Anticommuting sets for the transverse-field Ising model on a graph of six sites and nine bonds

Each site has a spin ½ with Pauli matrices X, Y, Z, and a string is a product of these. Enclose the lowest eigenvalue E₀ of
  (a) H = 3Z₁Z₂ + 3Z₂Z₃ + 3Z₂Z₄ + 3Z₂Z₅ + 3Z₂Z₆ + 3Z₃Z₄ + 3Z₃Z₆ + 3Z₄Z₅ + 3Z₅Z₆ − 5X₁ − 5X₂ − 5X₃ − 5X₄ − 5X₅ − 5X₆
  (b) H = Z₁Z₂ + Z₂Z₃ + Z₂Z₄ + Z₂Z₅ + Z₂Z₆ + Z₃Z₄ + Z₃Z₆ + Z₄Z₅ + Z₅Z₆ − 3X₁ − 3X₂ − 3X₃ − 3X₄ − 3X₅ − 3X₆

Bounds are rounded outwards (lower ones down, upper ones up). Percentages come from the rounded numbers as printed.

(a) Giving each term its own lowest eigenvalue, E₀ ≥ −57. These terms anticommute:
  Z₁Z₂ with X₁, X₂
  Z₂Z₃ with X₂, X₃
  Z₂Z₄ with X₂, X₄
  Z₂Z₅ with X₂, X₅
  Z₂Z₆ with X₂, X₆
  Z₃Z₄ with X₃, X₄
  Z₃Z₆ with X₃, X₆
  Z₄Z₅ with X₄, X₅
  Z₅Z₆ with X₅, X₆
A sum Σ aP of mutually anticommuting strings squares to Σ a², so it is at least −√(Σ a²). Splitting the terms into such groups,
  −5X₁ + 3Z₁Z₂ ≥ −√(25 + 9) = −√34
  −5X₂ + 3Z₂Z₃ ≥ −√(25 + 9) = −√34
  −5X₃ + 3Z₃Z₄ ≥ −√(25 + 9) = −√34
  −5X₄ + 3Z₂Z₄ ≥ −√(25 + 9) = −√34
  −5X₅ + 3Z₂Z₅ ≥ −√(25 + 9) = −√34
  −5X₆ + 3Z₂Z₆ ≥ −√(25 + 9) = −√34
  3Z₄Z₅ + 3Z₃Z₆ + 3Z₅Z₆ ≥ −9 (term by term)
and E₀ ≥ −9 − 6√34 ≥ −43.9858.

Putting a = ⟨P⟩ gives Σ⟨P⟩² ≤ 1 on any such set. These inequalities can be added with weights, even where the sets overlap. The weighted sets
  4 × {Z₁Z₂, X₁}
  3 × {Z₂Z₃, X₂}
  1 × {Z₂Z₄, X₂}
  2 × {Z₂Z₄, X₄}
  3 × {Z₃Z₄, X₃}
  1 × {Z₂Z₅, X₂}
  2 × {Z₂Z₅, X₅}
  3 × {Z₄Z₅, X₄}
  3 × {Z₂Z₆, X₆}
  2 × {Z₃Z₆, X₃}
  1 × {Z₃Z₆, X₆}
  2 × {Z₅Z₆, X₅}
  1 × {Z₅Z₆, X₆}
add up to 4⟨Z₁Z₂⟩² + 3⟨Z₂Z₃⟩² + 3⟨Z₂Z₄⟩² + 3⟨Z₂Z₅⟩² + 3⟨Z₂Z₆⟩² + 3⟨Z₃Z₄⟩² + 3⟨Z₃Z₆⟩² + 3⟨Z₄Z₅⟩² + 3⟨Z₅Z₆⟩² + 4⟨X₁⟩² + 5⟨X₂⟩² + 5⟨X₃⟩² + 5⟨X₄⟩² + 4⟨X₅⟩² + 5⟨X₆⟩² ≤ 28. By Cauchy–Schwarz, with each squared coupling divided by its coefficient in that sum,
  ⟨H⟩² ≤ 28·(9/4 + 9/3 + 9/3 + 9/3 + 9/3 + 9/3 + 9/3 + 9/3 + 9/3 + 25/4 + 25/5 + 25/5 + 25/5 + 25/4 + 25/5) = 1645,
so E₀ ≥ −√1645 ≥ −40.5586.

For an upper bound, start from the state with X₁ = X₂ = X₃ = X₄ = X₅ = X₆ = 1. With c = cos θ and s = sin θ, U = exp(iθG/2) has U†PU = cP + i·sPG if P anticommutes with G. Apply U in turn for
  G = Z₃Y₆, c₁ = 24/25, s₁ = −7/25
  G = Z₃Y₄, c₂ = 24/25, s₂ = −7/25
  G = Z₄Y₅, c₃ = 24/25, s₃ = −7/25
  G = Z₁Y₂, c₄ = 24/25, s₄ = −7/25
Only products of the fixed strings have nonzero means in the starting state, so ⟨Z₁Z₂⟩ = s₄ = −7/25, ⟨Z₂Z₃⟩ = ⟨Z₂Z₄⟩ = ⟨Z₂Z₅⟩ = ⟨Z₂Z₆⟩ = 0, ⟨Z₃Z₄⟩ = s₂ = −7/25, ⟨Z₃Z₆⟩ = s₁ = −7/25, ⟨Z₄Z₅⟩ = s₃ = −7/25, ⟨Z₅Z₆⟩ = s₁s₂s₃ = −343/15625, ⟨X₁⟩ = ⟨X₂⟩ = c₄ = 24/25, ⟨X₃⟩ = c₁c₂ = 576/625, ⟨X₄⟩ = c₂c₃ = 576/625, ⟨X₅⟩ = c₃ = 24/25, ⟨X₆⟩ = c₁ = 24/25. This gives ⟨H⟩ = 3·(−7/25) + 3·(−7/25) + 3·(−7/25) + 3·(−7/25) + 3·(−343/15625) − 5·(24/25) − 5·(24/25) − 5·(576/625) − 5·(576/625) − 5·(24/25) − 5·(24/25) ≤ −31.8418.

Hence −40.5586 ≤ E₀ ≤ −31.8418, a gap of 27% of the trial energy's depth below the spectrum's mean (at 0). Numerically (uncertified) E₀ ≈ −33.2387, so the lower bound has 84% of the slack. In the numerical ground state the sets have Σ⟨P⟩² ≈ 1.00, 0.83, 0.83, 0.82, 0.89, 0.83, 0.82, 0.89, 0.82, 0.89, 0.89, 0.89, 0.89. Equality in the bound would need, among other things, ⟨Z₂Z₃⟩ ≈ −0.69, ⟨Z₂Z₄⟩ ≈ −0.69 and ⟨Z₂Z₅⟩ ≈ −0.69, where that state has −0.14, −0.14 and −0.14.

(b) Term by term, E₀ ≥ −27. Grouping the terms,
  −3X₁ + Z₁Z₂ ≥ −√(9 + 1) = −√10
  −3X₂ + Z₂Z₃ ≥ −√(9 + 1) = −√10
  −3X₃ + Z₃Z₄ ≥ −√(9 + 1) = −√10
  −3X₄ + Z₂Z₄ ≥ −√(9 + 1) = −√10
  −3X₅ + Z₂Z₅ ≥ −√(9 + 1) = −√10
  −3X₆ + Z₂Z₆ ≥ −√(9 + 1) = −√10
  Z₄Z₅ + Z₃Z₆ + Z₅Z₆ ≥ −3 (term by term)
and E₀ ≥ −3 − 6√10 ≥ −21.9737.

The weighted sets
  7 × {Z₁Z₂, X₁}
  5 × {Z₂Z₃, X₂}
  2 × {Z₂Z₄, X₂}
  3 × {Z₂Z₄, X₄}
  5 × {Z₃Z₄, X₃}
  1 × {Z₂Z₅, X₂}
  4 × {Z₂Z₅, X₅}
  5 × {Z₄Z₅, X₄}
  5 × {Z₂Z₆, X₆}
  3 × {Z₃Z₆, X₃}
  2 × {Z₃Z₆, X₆}
  4 × {Z₅Z₆, X₅}
  1 × {Z₅Z₆, X₆}
add up to 7⟨Z₁Z₂⟩² + 5⟨Z₂Z₃⟩² + 5⟨Z₂Z₄⟩² + 5⟨Z₂Z₅⟩² + 5⟨Z₂Z₆⟩² + 5⟨Z₃Z₄⟩² + 5⟨Z₃Z₆⟩² + 5⟨Z₄Z₅⟩² + 5⟨Z₅Z₆⟩² + 7⟨X₁⟩² + 8⟨X₂⟩² + 8⟨X₃⟩² + 8⟨X₄⟩² + 8⟨X₅⟩² + 8⟨X₆⟩² ≤ 47. By Cauchy–Schwarz,
  ⟨H⟩² ≤ 47·(1/7 + 1/5 + 1/5 + 1/5 + 1/5 + 1/5 + 1/5 + 1/5 + 1/5 + 9/7 + 9/8 + 9/8 + 9/8 + 9/8 + 9/8) = 113881/280,
so E₀ ≥ −20.1673.

For an upper bound, take these blocks side by side (unnormalized, with Z = 1 on ↑):
  |↑⟩ + |↓⟩ on site 1, with ⟨X₁⟩ = 1, ⟨Z₁⟩ = 0
  3|↑↑↑⟩ + 4|↑↑↓⟩ + 4|↑↓↑⟩ + 4|↑↓↓⟩ + 4|↓↑↑⟩ + 4|↓↑↓⟩ + 4|↓↓↑⟩ + 3|↓↓↓⟩ on sites 2, 5 and 6, with ⟨X₂⟩ = ⟨X₅⟩ = ⟨X₆⟩ = 56/57, ⟨Z₂⟩ = ⟨Z₅⟩ = ⟨Z₆⟩ = 0, ⟨Z₂Z₅⟩ = ⟨Z₂Z₆⟩ = ⟨Z₅Z₆⟩ = −7/57
  4|↑↑⟩ + 5|↑↓⟩ + 5|↓↑⟩ + 4|↓↓⟩ on sites 3 and 4, with ⟨X₃⟩ = ⟨X₄⟩ = 40/41, ⟨Z₃⟩ = ⟨Z₄⟩ = 0, ⟨Z₃Z₄⟩ = −9/41
A term's mean is the product of its parts' means in the blocks. This gives ⟨H⟩ = −7/57 − 7/57 − 9/41 − 7/57 − 3 − 3·(56/57) − 3·(40/41) − 3·(40/41) − 3·(56/57) − 3·(56/57) ≤ −18.2836.

Hence −20.1673 ≤ E₀ ≤ −18.2836, a gap of 10% of the trial energy's depth below the spectrum's mean (at 0). Numerically E₀ ≈ −18.6408, so the lower bound has 81% of the slack. In the ground state the sets have Σ⟨P⟩² ≈ 1.00, 0.93, 0.93, 0.95, 0.96, 0.93, 0.95, 0.96, 0.95, 0.96, 0.96, 0.96, 0.96. Equality in the bound would need, among other things, ⟨Z₂Z₃⟩ ≈ −0.47, ⟨Z₂Z₄⟩ ≈ −0.47 and ⟨Z₂Z₅⟩ ≈ −0.47, where that state has −0.11, −0.11 and −0.11.